Two-dimensional H in a cavity of radius 1 and in an electric field of 30: a lower bound from the local energy, built term by term

An electron moves in the xz plane at distance r from a nucleus of charge 1 fixed at the origin. An electric field of 30 is parallel to z. A hard wall confines it to r ≤ 1. E is the ground-state energy. In atomic units
  H = −∇²/2 + V, with V = 30z − 1/r.
A large variational calculation gives E ≈ −10.63130 (computed). The task is to prove a lower bound without a basis set.

The configurations are |z| ≤ r with r ≤ 1. The lowest state is unique and has no nodes, so it is a function of r and z. With Δ = ∇²,
  |∇r|² = 1, |∇z|² = 1, ∇r·∇z = z/r, Δr = 1/r, Δz = 0.

The local energy of φ = exp(−S) is
  W = Hφ/φ = V + ΔS/2 − |∇S|²/2.
For any state ψ of this form, integration by parts gives ⟨ψ|H − W|ψ⟩ = ∫|∇ψ − ψ∇φ/φ|²/2 ≥ 0, so E ≥ inf W (Barta's inequality). Here S must be finite inside the region. It may have cusps, but no kink across a line, which would add a delta function to W. W is concave in the coefficients of S, so optimizing them is a convex problem with one constraint for each configuration, and only a few constraints are active. Adding a multiple of f to S changes W at the rate Δf/2 − ∇S·∇f. It can raise the best bound by at most its coefficient times the sum of these rates, weighted by the active constraints' Lagrange multipliers. Limits are for ε → 0⁺. Where W diverges, the constraint is that its leading coefficient is not negative, and the rates are those of that coefficient. The rates use the printed coefficients. Multipliers and optimized values are only computed. The multipliers add up to 1, apart from those where W diverges, and negligible ones are left out. “Proved” means that W ≥ the bound, with its denominators cleared, was verified rigorously for all configurations by Bernstein subdivision. Proved bounds are rounded down, and the gaps and their percentages come from the bounds and E as printed.

Start with S = αr + βz + γ ln(1 − r), for which
  W = (α − 2)/(2r) − β²/2 + 30z − γ/(2r(1 − r)) − γ/(2(1 − r)²) − (α − γ/(1 − r))²/2 − βz(α − γ/(1 − r))/r.
With γ = −0.8, β = 3.3 and α = 1.2, E ≥ −15.4 is proved, which leaves a gap of 4.8 to the computed E.
At the optimum, the active constraints are:
  (1) r = 0.7, z = −0.7 (along −z): multiplier 0.97
  (2) r = 0.95, z = 0.95 (along +z): multiplier 0.03
  (3) r = ε, z = ε (at the origin, along +z): εW → α/2 − γ/2 − 1, multiplier 1.1
Constraint (1) lies on z = −r, where
  W = (α − 2)/(2r) − 30r − γ/(2r(1 − r)) − γ/(2(1 − r)²) − (α − β − γ/(1 − r))²/2.

Each new term comes from a scan of simple ones, with constants sized from the variational wave function. Every candidate in turn is added, with all the coefficients roughly optimized, and one is picked by how much of the gap it closes, with a penalty for a long Δf. The other candidates shown are sampled afterwards, favouring those that gain, but leaving out any that beat it or nearly tie. Pairs of the candidates shown are tried too, though some may be skipped. A pair is kept only if it looks clearly better than those tried that include the term picked and have no tiny coefficient. The search also tries dropping a term that it added earlier, or changing any constant in it. These tries are reported only when they are adopted.

Round 1. About 45 candidates are tried for a term δf, including these:
  f = r³z, Δf = 15rz.
  f = r², Δf = 4.
  f = r² − z², Δf = 2.
  f = ln(0.2 + r + z), Δf = 1/(r(0.2 + r + z)) − 2/(0.2 + r + z)² − 2z/(r(0.2 + r + z)²).
With all the coefficients optimized again:
  f | rates at (1), (2), (3) | weighted sum | best δ | bound
  r³z | −2.9, −64, 0 | −4.7 | −0.65 | −13.1
  r² | 1.21, −37.0, 0 | 0.064 | no gain (meaning under about 1% of what is left to gain)
  r² − z² | 1, 1, 0 | 1 | 0.59 | −14.8
  ln(0.2 + r + z) | 3.6, −20, 2.5 | 5.6 | 0.17 | −14.8
Keep r³z, so that S = αr + βz + γ ln(1 − r) + δr³z.
With δ = −0.6, γ = −0.94, β = 3.6 and α = 1.14, E ≥ −13.2 is proved, which leaves a gap of 2.6.
At the optimum, the active constraints are:
  (1) r = 0.77, z = −0.77 (along −z): multiplier 0.687
  (2) r = 0.046, z = 0.046 (along +z): multiplier 0.31
  (3) r = 0.97, z = 0.97 (along +z): multiplier 0.003
Constraint (2) lies on z = r, where
  W = (α − 2)/(2r) + 30r + 15δr²/2 − γ/(2r(1 − r)) − γ/(2(1 − r)²) − (α + β + 4δr³ − γ/(1 − r))²/2.

Round 2. About 45 candidates are tried for a term ηf, including these:
  f = z/(0.1 + r²), Δf = 8r²z/(0.1 + r²)³ − 8z/(0.1 + r²)².
  f = ln(0.05 + r + z), Δf = 1/(r(0.05 + r + z)) − 2/(0.05 + r + z)² − 2z/(r(0.05 + r + z)²).
  f = r²/(2 + r), Δf = 4/(2 + r) − 5r/(2 + r)² + 2r²/(2 + r)³.
  f = z³, Δf = 6z.
  f = ln(0.3 + z²), Δf = 2/(0.3 + z²) − 4z²/(0.3 + z²)².
  f = ln(0.2 + r + z).
With all the coefficients optimized again:
  f | rates at (1), (2), (3) | weighted sum | best η | bound
  z/(0.1 + r²) | −1.9, −71, 26 | −23 | −0.12 | −11.29
  ln(0.05 + r + z) | 13, −100, −34 | −22 | −0.0067 | −13.02
  r²/(2 + r) | −0.80, 0.70, −18 | −0.39 | −3.5 | −12.34
  z³ | 2.5, 0.10, −93 | 1.5 | 0.30 | −12.86
  ln(0.3 + z²) | −5.1, 1.5, −53 | −3.2 | −0.68 | −11.86
  ln(0.2 + r + z) | 3.2, −25, −32 | −5.6 | −0.056 | −12.89
Keep z/(0.1 + r²), so that S = αr + βz + γ ln(1 − r) + δr³z + ηz/(0.1 + r²).
With η = −0.12, δ = −1.1, γ = −0.93, β = 4.42 and α = 1.09, E ≥ −11.33 is proved, which leaves a gap of 0.70.
At the optimum, the active constraints are:
  (1) r = 0.53, z = −0.53 (along −z): multiplier 0.6
  (2) r = 0.84, z = −0.56 (at 132° to +z): multiplier 0.38
  (3) r = 0.011, z = 0.011 (along +z): multiplier 0.02

Round 3. About 40 candidates are tried for a term ζf, including these:
  f = ln(0.1 + z²), Δf = 2/(0.1 + z²) − 4z²/(0.1 + z²)².
  f = z/(0.2 + r), Δf = 2z/(0.2 + r)³ − 3z/(r(0.2 + r)²).
  f = ln(0.3 + z²).
  f = r²/(2 + r).
  f = ln(0.2 + r + z).
With all the coefficients optimized again:
  f | rates at (1), (2), (3) | weighted sum | best ζ | bound
  ln(0.1 + z²) | 1.1, −5.9, 8.8 | −1.4 | −0.17 | −11.11
  z/(0.2 + r) | 1.1, −0.81, −56 | −0.77 | −0.058 | −11.26
  ln(0.3 + z²) | 1.6, −3.2, 2.9 | −0.20 | −0.19 | −11.28
  r²/(2 + r) | 0.92, −2.4, 0.93 | −0.34 | −0.55 | −11.22
  ln(0.2 + r + z) | 4.7, −8.3, 120 | 2.1 | 0.053 | −11.23
Keep ln(0.1 + z²), so that S = αr + βz + γ ln(1 − r) + δr³z + ηz/(0.1 + r²) + ζ ln(0.1 + z²).
With ζ = −0.17, η = −0.11, δ = −1.1, γ = −0.918, β = 3.973 and α = 1.1, E ≥ −11.13 is proved, which leaves a gap of 0.50.
At the optimum, the active constraints are:
  (1) r = 0.55, z = −0.55 (along −z): multiplier 0.64
  (2) r = 0.87, z = −0.77 (at 152° to +z): multiplier 0.17
  (3) r = 0.78, z = −0.21 (at 106° to +z): multiplier 0.17
  (4) r = 0.009, z = 0.009 (along +z): multiplier 0.02

Round 4. About 40 candidates are tried for a term κf, including these:
  f = r²/(0.2 + r), Δf = 4/(0.2 + r) − 5r/(0.2 + r)² + 2r²/(0.2 + r)³.
  f = rz², Δf = 2r + 5z²/r.
  f = ln(1 + z²), Δf = 2/(1 + z²) − 4z²/(1 + z²)².
  f = z²/(0.1 + r²), Δf = 2/(0.1 + r²) − 12z²/(0.1 + r²)² + 8r²z²/(0.1 + r²)³.
  f = ln(0.1 + r²), Δf = 40/(1 + 10r²)².
With all the coefficients optimized again:
  f | rates at (1), (2), (3), (4) | weighted sum | best κ | bound
  r²/(0.2 + r) | 1.6, −6.0, −3.8, 8.7 | −0.47 | −0.34 | −11.05
  rz² | 2.6, −8.5, 1.5, 0.030 | 0.47 | 0.19 | −11.06
  ln(1 + z²) | 1.0, −4.9, 1.8, 0.91 | 0.13 | 0.44 | −11.08
  z²/(0.1 + r²) | −2.6, −0.72, 3.2, 9.1 | −1.1 | −0.11 | −11.01
  ln(0.1 + r²) | 3.2, −14, −9.7, 19 | −1.6 | −0.24 | −10.99
Keep ln(0.1 + r²), so that S = αr + βz + γ ln(1 − r) + δr³z + ηz/(0.1 + r²) + ζ ln(0.1 + z²) + κ ln(0.1 + r²).
With κ = −0.24, ζ = −0.3, η = −0.063, δ = −0.96, γ = −0.94, β = 3.45 and α = 1.5, E ≥ −11 is proved, which leaves a gap of 0.37.
At the optimum, the active constraints are:
  (1) r = 0.52, z = −0.52 (along −z): multiplier 0.687
  (2) r = 0.86, z = −0.86 (along −z): multiplier 0.18
  (3) r = 0.86, z = −0.13 (at 99° to +z): multiplier 0.09
  (4) r = 0.043, z = 0.043 (along +z): multiplier 0.04
  (5) r = 0.22, z = −0.14 (at 130° to +z): multiplier 0.003

Round 5. Try other constants in the term z/(0.1 + r²), written as z/(k + r²):
  k = 0.02: −10.84
  k = 0.05: −10.88
  k = 0.3: −11.15
  k = 0.5: −11.19
Keep k = 0.02, so that S = αr + βz + γ ln(1 − r) + δr³z + ηz/(0.02 + r²) + ζ ln(0.1 + z²) + κ ln(0.1 + r²).
With κ = −0.25, ζ = −0.17, η = −0.012, δ = −1, γ = −0.96, β = 3.85 and α = 1.45, E ≥ −10.85 is proved, which leaves a gap of 0.22.
At the optimum, the active constraints are:
  (1) r = 0.56, z = −0.56 (along −z): multiplier 0.665
  (2) r = 0.88, z = −0.79 (at 154° to +z): multiplier 0.16
  (3) r = 0.58, z = −0.26 (at 117° to +z): multiplier 0.1
  (4) r = 0.13, z = −0.04 (at 108° to +z): multiplier 0.05
  (5) r = 0.9, z = −0.16 (at 100° to +z): multiplier 0.02
  (6) r = 0.1, z = −0.1 (along −z): multiplier 0.005

Round 6. About 40 candidates are tried for a term νf, including these:
  f = ln(0.2 + r² − z²), Δf = 2/(0.2 + r² − z²) − 4r²/(0.2 + r² − z²)² + 4z²/(0.2 + r² − z²)².
  f = z/(1 + r²), Δf = −8z/(1 + r²)³.
  f = ln(0.2 + r + z).
Two more from the sample are left out, because their weighted sums of rates are unreliable.
With all the coefficients optimized again:
  f | rates at (1), (2), (3), (4), (5), (6) | weighted sum | best ν | bound
  ln(0.2 + r² − z²) | 5, −10, −6.8, 1.9, −20, 5 | 0.77 | no gain
  z/(1 + r²) | 0.72, 0.67, −1.8, −2.9, −1.7, −1.5 | 0.22 | 0.13 | −10.820
  ln(0.2 + r + z) | 4.5, −4.3, −8.3, −8.3, −13, 25 | 0.92 | no gain
Keep z/(1 + r²), so that S = αr + βz + γ ln(1 − r) + δr³z + ηz/(0.02 + r²) + ζ ln(0.1 + z²) + κ ln(0.1 + r²) + νz/(1 + r²).
With ν = 0.13, κ = −0.22, ζ = −0.18, η = −0.012, δ = −0.955, γ = −0.973, β = 3.7 and α = 1.322, E ≥ −10.829 is proved, which leaves a gap of 0.20.
At the optimum, the active constraints are:
  (1) r = 0.6, z = −0.54 (at 154° to +z): multiplier 0.762
  (2) r = 0.89, z = −0.86 (at 165° to +z): multiplier 0.11
  (3) r = 0.12, z = −0.04 (at 109° to +z): multiplier 0.08
  (4) r = 0.1, z = −0.1 (along −z): multiplier 0.03
  (5) r = 0.92, z = −0.13 (at 98° to +z): multiplier 0.01
  (6) r = 0.04, z = 0.04 (along +z): multiplier 0.008

Round 7. About 35 candidates are tried for a term τf, including these:
  f = z/(0.1 + r²).
  f = z³.
  f = ln(0.5 + r), Δf = 2/(r(1 + 2r)²).
Two more from the sample are left out, because their weighted sums of rates are unreliable.
With all the coefficients optimized again:
  f | rates at (1), (2), (3), (4), (5), (6) | weighted sum | best τ | bound
  z/(0.1 + r²) | 0.46, −6.8, −16, 15, −5.0, −67 | −1.8 | −0.041 | −10.777
  z³ | −2.23, 14.9, −0.134, −0.360, −0.467, 0.0942 | −0.086 | no gain
  ln(0.5 + r) | 0.27, −5.9, 4.3, 10, −8.9, 11 | 0.20 | 0.081 | −10.816
Keep z/(0.1 + r²), so that S = αr + βz + γ ln(1 − r) + δr³z + ηz/(0.02 + r²) + ζ ln(0.1 + z²) + κ ln(0.1 + r²) + νz/(1 + r²) + τz/(0.1 + r²).
With τ = −0.04, ν = 0.42, κ = −0.2, ζ = −0.17, η = −0.0088, δ = −0.92, γ = −0.972, β = 3.592 and α = 1.284, E ≥ −10.783 is proved, which leaves a gap of 0.15.

In all, S = 1.284r + 3.592z − 0.972 ln(1 − r) − 0.92r³z − 0.0088z/(0.02 + r²) − 0.17 ln(0.1 + z²) − 0.2 ln(0.1 + r²) + 0.42z/(1 + r²) − 0.04z/(0.1 + r²)
gives E ≥ −10.783. The gap is 3.2% of the first one. Optimized, all the terms give −10.777, and leaving out one that was added earlier would give:
  without r³z: −12.01
  without z/(0.02 + r²): −10.90
  without ln(0.1 + z²): −10.91
  without ln(0.1 + r²): −11.04
  without z/(1 + r²): −10.83